7 repelling beads joined by 10 springs

Classical beads a to g move in three dimensions. Each of the springs ab, ac, bc, bf, bg, cd, de, ef, eg, fg has the energy r²/2, and each of the 21 pairs of beads adds 1/r, r being their distance. Springs can cross. Enclose the lowest energy E₀.

Bounds are rounded outwards (lower ones down, upper ones up), the best c down, and energies in other dimensions up. Gaps come from the printed bounds.

For any w > 0, 1/r ≥ m(w) − wr²/2 with m = (3/2)w^(1/3), and equality at w = 1/r³. Giving each pair a weight w leaves Σ m(w) plus a quadratic form in the positions, with the matrix Ω = L − L(w), where L is the springs' graph Laplacian and L(w) that of the weights. So Ω ⪰ 0 proves E₀ ≥ Σ m(w).

Equal weights. The degrees are 2, 4, 3, 2, 3, 3, 3, and det(λ − L) = λ(λ − 4)(λ² − 6λ + 7)(λ³ − 10λ² + 29λ − 22). Its lowest nonzero root, 1.1864, must cover the eigenvalue 7w of L(w), so w = 0.1694 (rounded down) and E₀ ≥ 17.42.

Paths. There are 10, 10, 1 pairs at graph distances D = 1, 2, 3. Try w = c/D³. By Cauchy–Schwarz a pair's r² is at most D times the sum of r² along a shortest path, so it loads each spring there by c/D², shared equally among such paths. The loads, divided by c, are
cd de: 1 + 3/4 + (1/3)/9 = 1.787
bc: 1 + 3/4 = 1.75
bf bg: 1 + (5/2)/4 + (1/3)/9 = 1.662
ab: 1 + 2/4 + (2/3)/9 = 1.5741
ef eg: 1 + (3/2)/4 + (1/3)/9 = 1.412
ac: 1 + 1/4 + (1/3)/9 = 1.287
fg: 1
Loads up to 1 keep Ω ⪰ 0, so c ≈ 0.5596. The unrounded c gives m ≈ 1.2361, 0.6180, 0.4120 and E₀ ≥ 18.95. Testing Ω directly allows c = 0.6483, for 19.90.

Free weights. E is convex in the Gram matrix of the beads, so its minimum in 6 dimensions is easy to find, and its unrounded distances give the best w, here rounded down.
pairs | D | r | w | m
ab | 1 | 1.185 | 0.6 | 1.2651
ac | 1 | 1.089 | 0.773 | 1.3766
bc | 1 | 1.201 | 0.576 | 1.2481
bf bg | 1 | 1.232 | 0.534 | 1.2169
cd | 1 | 1.277 | 0.48 | 1.1745
de | 1 | 1.278 | 0.478 | 1.1728
ef eg | 1 | 1.144 | 0.668 | 1.3112
fg | 1 | 0.929 | 1.24 | 1.6115
ad | 2 | 2.333 | 0.0787 | 0.6428
af ag | 2 | 2.370 | 0.0751 | 0.6329
bd | 2 | 1.880 | 0.15 | 0.7970
be | 2 | 1.705 | 0.201 | 0.8787
ce | 2 | 1.973 | 0.13 | 0.7599
cf cg | 2 | 2.085 | 0.11 | 0.7187
df dg | 2 | 2.043 | 0.117 | 0.7336
ae | 3 | 2.704 | 0.0505 | 0.5544
Ω has the diagonal 0.348, 1.405, 0.821, 0.579, 0.805, 0.256, 0.256, and exact elimination finds only the positive pivots 0.348, 0.945, 0.176, 0.008, 0.007, 0.008. So E₀ ≥ 20.708. Weights of 14 digits (<0.01 s) give 20.720763, and with the best of 150 descents in 3D,
20.720763 ≤ E₀ ≤ 20.720764.

Relative to the upper bound, the gap is 16% with equal weights, 8.5% with paths, 4.0% with the best c and under 0.0001% with free weights. The relaxed optimum spans 3 dimensions (numerically), with Σx² = 5.66, 3.22, 0.432 along its principal axes. The best energies found in 1D (25.0952) and in 2D (21.0637) obey the same bound.